BHe⁶⁺ at a bond length of 1.5, lowest π state: a lower bound from the local energy, built term by term

An electron moves around two fixed nuclei on the z axis: A, of charge 5, at z = −0.75, and B, of charge 2, at z = 0.75. The boron nucleus is A, not B. The electron's distances are a from A and b from B. E is the lowest level with angular momentum 1 about the z axis. In atomic units, without the constant Coulomb energy between A and B,
  H = −∇²/2 + V, with V = −5/a − 2/b.
A large variational calculation gives E ≈ −4.37308 (computed), and the continuum for this symmetry starts at 0. The task is to prove a lower bound without a basis set.

Use the prolate spheroidal coordinates λ = 2(a + b)/3 and μ = 2(a − b)/3, and let p = λ² − μ², so that λ ≥ 1, −1 ≤ μ ≤ 1 and V = 4μ/p − 28λ/(3p). The lowest state is unique and has no nodes beyond those that its symmetry forces, so it is χ times a function of λ and μ, where χ = x + iy. As ∇²χ = 0, ∇²(χf) = χΔf, where Δf = ∇²f + 2∇χ·∇f/χ. Then
  |∇λ|² = 16(λ² − 1)/(9p), |∇μ|² = 16(1 − μ²)/(9p), ∇λ·∇μ = 0, Δλ = 64λ/(9p), Δμ = −64μ/(9p).

The local energy of φ = χ exp(−S) is
  W = Hφ/φ = V + ΔS/2 − |∇S|²/2.
For any state ψ of this form, integration by parts gives ⟨ψ|H − W|ψ⟩ = ∫|∇ψ − ψ∇φ/φ|²/2 ≥ 0, so E ≥ inf W (Barta's inequality). Here S must be finite inside the region. It may have cusps, but no kink across a surface, which would add a delta function to W. W is concave in the coefficients of S, so optimizing them is a convex problem with one constraint for each configuration, and only a few constraints are active. Adding a multiple of f to S changes W at the rate Δf/2 − ∇S·∇f. It can raise the best bound by at most its coefficient times the sum of these rates, weighted by the active constraints' Lagrange multipliers. Limits are for ε → 0⁺. Where W diverges, the constraint is that its leading coefficient is not negative, and the rates are those of that coefficient. The rates use the printed coefficients. Multipliers and optimized values are only computed. The multipliers add up to 1, apart from those where W diverges, and negligible ones are left out. “Proved” means that W ≥ the bound, with its denominators cleared, was verified rigorously for all configurations by Bernstein subdivision. Proved bounds are rounded down, and the gaps and their percentages come from the bounds and E as printed.

Start with S = αλ + βμ, for which
  W = −8α²(λ² − 1)/(9p) − 8β²(1 − μ²)/(9p) + 4(8α − 21)λ/(9p) + 4(9 − 8β)μ/(9p).
With β = 1.12 and α = 2.63, E ≥ −6.15 is proved, which leaves a gap of 1.8 to the computed E.
At the optimum, the active constraints are:
  (1) λ = 3, μ = 1 (on the axis, 1.5 from B): W = −8α²/9 + 4α/3 − 4β/9 − 3, multiplier 1
  (2) λ = 1, μ = ε − 1 (at A): εW → 16α/9 + 16β/9 − 20/3, multiplier 1.1
  (3) λ = 1 + ε, μ = 1 (at B): εW → 16α/9 − 16β/9 − 8/3, multiplier 0.81
Constraint (1) lies on μ = 1, where
  W = −8α²/9 + 4(9 − 8β)/(9(λ² − 1)) + 4(8α − 21)λ/(9(λ² − 1)).

Each new term comes from a scan of simple ones, with constants sized from the variational wave function. Every candidate in turn is added, with all the coefficients roughly optimized, and one is picked by how much of the gap it closes, with a penalty for a long Δf. The other candidates shown are sampled afterwards, favouring those that gain, but leaving out any that beat it or nearly tie. Pairs of the candidates shown are tried too, though some may be skipped. A pair is kept only if it looks clearly better than those tried that include the term picked and have no tiny coefficient. The search also tries dropping a term that it added earlier, or changing any constant in it. These tries are reported only when they are adopted.

Round 1. About 50 candidates are tried for a term γf, including these:
  f = 1/(3 − μ), Δf = (32(1 − μ²)/(3 − μ)³ − 64μ/(3 − μ)²)/(9p).
  f = ln(1 + λ − μ), Δf = (64(λ + μ)/(1 + λ − μ) + 16(μ² − λ²)/(1 + λ − μ)²)/(9p).
  f = 1/(3 + μ), Δf = (64μ/(3 + μ)² + 32(1 − μ²)/(3 + μ)³)/(9p).
  f = μ²/(5 + λ), Δf = (32(1 − 5μ²)/(5 + λ) − 64λμ²/(5 + λ)² + 32μ²(λ² − 1)/(5 + λ)³)/(9p).
  f = μ²/(1 + μ²), Δf = 32(1 − 8μ² − μ⁴)/(9(1 + μ²)³(λ² − μ²)).
With all the coefficients optimized again:
  f | rates at (1), (2), (3) | weighted sum | best γ | bound
  1/(3 − μ) | −0.11, 0.11, −0.44 | −0.35 | −7.7 | −4.42
  ln(1 + λ − μ) | −1.1, 0, 3.6 | 1.8 | no gain (meaning under about 1% of what is left to gain)
  1/(3 + μ) | 0.028, −0.44, 0.11 | −0.37 | −8.4 | −4.67
  μ²/(5 + λ) | −0.055, −0.64, −0.64 | −1.3 | −2.2 | −4.52
  μ²/(1 + μ²) | −0.22, −0.89, −0.89 | −1.9 | −0.95 | −4.77
Keep 1/(3 − μ), so that S = αλ + βμ + γ/(3 − μ).
With γ = −7.7, β = 2.233 and α = 2.07, E ≥ −4.419 is proved, which leaves a gap of 0.046.
At the optimum, the active constraints are:
  (1) λ = 1.6, μ = −0.63 (0.73 from A): multiplier 0.85
  (2) λ = 1.6, μ = 0.4 (0.90 from B): multiplier 0.15

Round 2. About 45 candidates are tried for a term δf, including these:
  f = μ²/(0.3 + μ²), Δf = (32(1 − 5μ²)/(0.3 + μ²) + 32(9μ⁴ − 5μ²)/(0.3 + μ²)² + 128(μ⁴ − μ⁶)/(0.3 + μ²)³)/(9p).
  f = λ/(2 + λ), Δf = (64λ/(2 + λ) + 32(1 − 3λ²)/(2 + λ)² + 32(λ³ − λ)/(2 + λ)³)/(9p).
  f = μ²/(1 + μ²).
  f = ln(0.5 + λ), Δf = (64λ/(0.5 + λ) − 16(λ² − 1)/(0.5 + λ)²)/(9p).
With all the coefficients optimized again:
  f | rates at (1), (2) | weighted sum | best δ | bound
  μ²/(0.3 + μ²) | −0.56, −1.8 | −0.75 | −0.0023 | −4.416
  λ/(2 + λ) | −0.059, −0.053 | −0.058 | −0.76 | −4.376
  μ²/(1 + μ²) | −0.18, −0.55 | −0.24 | −0.011 | −4.415
  ln(0.5 + λ) | −0.16, −0.14 | −0.16 | −0.28 | −4.378
Keep λ/(2 + λ), so that S = αλ + βμ + γ/(3 − μ) + δλ/(2 + λ).
With δ = −0.76, γ = −7.63, β = 2.2216 and α = 2.1812, E ≥ −4.3765 is proved, which leaves a gap of 0.0034.
At the optimum, the active constraints are:
  (1) λ = 2.19, μ = −0.63 (1.2 from A): multiplier 0.4893
  (2) λ = 1.33, μ = −0.63 (0.53 from A): multiplier 0.41
  (3) λ = 1.33, μ = 0.42 (0.68 from B): multiplier 0.1
  (4) λ = 2.2, μ = 0.4 (1.4 from B): multiplier 0.0007

Round 3. About 35 candidates are tried for a term ηf, including these:
  f = ln(3 − μ²), Δf = (32(5μ² − 1)/(3 − μ²) + 64(μ⁴ − μ²)/(3 − μ²)²)/(9p).
  f = λμ², Δf = 32(λ − 3λμ²)/(9p).
  f = ln(1 + λ − μ).
  f = ln(1.5 − μ²), Δf = (32(5μ² − 1)/(1.5 − μ²) + 64(μ⁴ − μ²)/(1.5 − μ²)²)/(9p).
  f = μ²/(1 + μ²).
With all the coefficients optimized again:
  f | rates at (1), (2), (3), (4) | weighted sum | best η | bound
  ln(3 − μ²) | −0.069, −0.22, 0.21, 0.059 | −0.10 | −0.017 | −4.3749
  λμ² | −0.34, 1.0, −0.72, −0.67 | 0.17 | 0.00096 | −4.3764
  ln(1 + λ − μ) | −0.47, 0.26, 1.4, −0.37 | 0.016 | no gain
  ln(1.5 − μ²) | −0.26, −0.82, 0.34, 0.095 | −0.43 | −0.0025 | −4.3755
  μ²/(1 + μ²) | −0.087, −0.28, −0.90, −0.28 | −0.25 | −0.010 | −4.3740
Keep μ²/(1 + μ²), so that S = αλ + βμ + γ/(3 − μ) + δλ/(2 + λ) + ημ²/(1 + μ²).
With η = −0.0104, δ = −0.762, γ = −7.424, β = 2.19935 and α = 2.1806, E ≥ −4.37406 is proved, which leaves a gap of 0.00098.

So far, S = 2.1806λ + 2.19935μ − 7.424/(3 − μ) − 0.762λ/(2 + λ) − 0.0104μ²/(1 + μ²)
gives E ≥ −4.37406. The gap is 0.055% of the first one, and 0.022% of the binding energy. Optimized, all the terms give −4.37402, and leaving out one that was added earlier would give:
  without 1/(3 − μ): −4.74
  without λ/(2 + λ): −4.415

The search went further. Those steps are left out, as each gained little or was not proved, but they did lead to a better bound. The best one proved is E ≥ −4.37394, which leaves a gap of 0.00086, and comes from
  S = 2.18054λ + 2.21438μ − 7.562/(3 − μ) − 0.762λ/(2 + λ) − 0.0077μ²/(1 + μ²) − 0.006 ln(3 − μ²).